A strict-correlation bound on the ground state of three electrons hopping on 10 sites of a triangular lattice

A finite lattice model has three spin-polarized electrons, at most one per site. Along two unit vectors at 60°, the sites are A (2,0), B (3,0), C (4,0), D (2,1), E (3,1), F (2,2), G (3,2), H (1,3), J (2,3), K (0,4):

  A B C
   D E
    F G
   H J
  K

The Coulomb pair energy 120/r is rounded to w = 120, 69, 60, 45, 40, 35, 33, 30 at squared distances r² = 1, 3, 4, 7, 9, 12, 13, 16. An attraction −w to each of B, C and E (−170 on the site itself) gives the rounded site energies v = A −249, B −410, C −410, D −309, E −410, F −249, G −249, H −145, J −159, K −103. With n_i counting the particles on site i, the Hamiltonian is Ĥ = T + Σ v_i n_i + W, where W is the total repulsion and T hops with amplitude −t = −20 along the bonds AB, AD, BC, BD, BE, CE, DE, DF, EF, EG, FG, FH, FJ, GJ, HJ, HK. E₀ is its lowest eigenvalue.

Bounds are rounded outwards (lower ones down, upper ones up). Gaps come from the printed numbers.

The pair energies are
    B   C   D   E   F   G   H   J   K
A 120  60 120  69  60  45  45  40  35
B     120 120 120  69  60  45  45  33
C          69 120  60  69  40  45  30
D             120 120  69  69  60  45
E                 120 120  60  69  40
F                     120 120 120  60
G                          69 120  45
H                             120 120
J                                  69

Upper bounds. Without hopping, the best configuration (list of occupied sites) is BCE, with repulsion 120 + 120 + 120 = 360 and site energy −1230, so E₀ ≤ −870. A trial vector from diagonalizing 120 states gives E₀ ≤ −911.88, with ⟨n⟩ = A 0.11, B 0.81, C 0.98, D 0.13, E 0.61, F 0.18, G 0.15, H 0.01, J 0.02, K 0.0002. Gaps are relative to the 41.88 that hopping gains.

Lower bounds. For any potential u, Ĥ = (T + Σ (v_i + u_i) n_i) + (W − Σ u_i n_i). The first part describes free fermions, and is at least the sum of its lowest filled levels, which are rounded down here. The second is classical, and is at least its minimum over the 120 configurations.
1. Take u = 0. The filled levels sum to −456.95 − 395.71 − 393.81 = −1246.47. The classical minimum is 125, at ACK (tied with AGK). So E₀ ≥ −1121.47 (gap 500%).
2. Take u = −v, which leaves bare hopping. The filled levels sum to −73.95 − 45.24 − 18.34 = −137.53. The classical minimum is 360 − 1230 = −870, at BCE. So E₀ ≥ −1007.53 (gap 228%).
3. Take the mean field of the trial occupations, Σ_{j≠i} w_ij ⟨n_j⟩, rounded and shifted: u = (122, 132, 98, 175, 170, 122, 118, 51, 66, 0). The filled levels sum to −331.60 − 277.02 − 240.23 = −848.85. The classical minimum is 207 − 391 = −184, at CDG. So E₀ ≥ −1032.85 (gap 289%).
4. Maximize over u, which is Kohn–Sham theory with the strictly correlated functional, and round: u = (83, 194, 167, 143, 194, 83, 83, 32, 41, 0). The filled levels sum to −277.30 − 230.32 − 214.63 = −722.25. The classical minimum is 249 − 444 = −195, at ACE (tied with BCD, BCE, BCF, BCG, BEH, BEJ, BEK and CDE). So E₀ ≥ −917.25 (gap 13%).

Before u is rounded, mixtures of the free ground states and of the classical minima share one density, A 0.16, B 0.72, C 0.95, D 0.17, E 0.53, F 0.24, G 0.18, H 0.02, J 0.04, K 0.0004 (uncertified; rounding makes them total 3.01). The determinant of the filled levels is itself a trial state, with energy at most −908.0. The gap of 5.37 has two sources: the trial vector lies 2.18 above step 4's sum of levels and 3.19 above its classical minimum. Eight of the vector's likeliest configurations are
configuration | repulsion W | Σu | W − Σu above its minimum | probability
BCE | 120 + 120 + 120 = 360 | 555 | 0 | 0.461
BCF | 120 + 69 + 60 = 249 | 444 | 0 | 0.149
BCG | 120 + 60 + 69 = 249 | 444 | 0 | 0.113
ACE | 60 + 69 + 120 = 249 | 444 | 0 | 0.072
CDE | 69 + 120 + 120 = 309 | 504 | 0 | 0.047
BCD | 120 + 120 + 69 = 309 | 504 | 0 | 0.046
BCJ | 120 + 45 + 45 = 210 | 402 | 3 | 0.018
CDG | 69 + 69 + 69 = 207 | 393 | 9 | 0.015

Changing the hopping, with u optimized anew and each gap relative to that hopping's gain:
t | E₀ ≥, with u = 0 | E₀ ≥, best u | E₀ ≤ | gap
2 | −1105.2 | −870.41262 | −870.41200 | 0.15%
8 | −1107.6 | −877.150 | −876.950 | 2.9%
20 | −1121.5 | −917.25 | −911.88 | 13%
80 | −1371.5 | −1265.42 | −1244.57 | 5.6%
200 | −2131.3 | −2049.18 | −2022.56 | 2.3%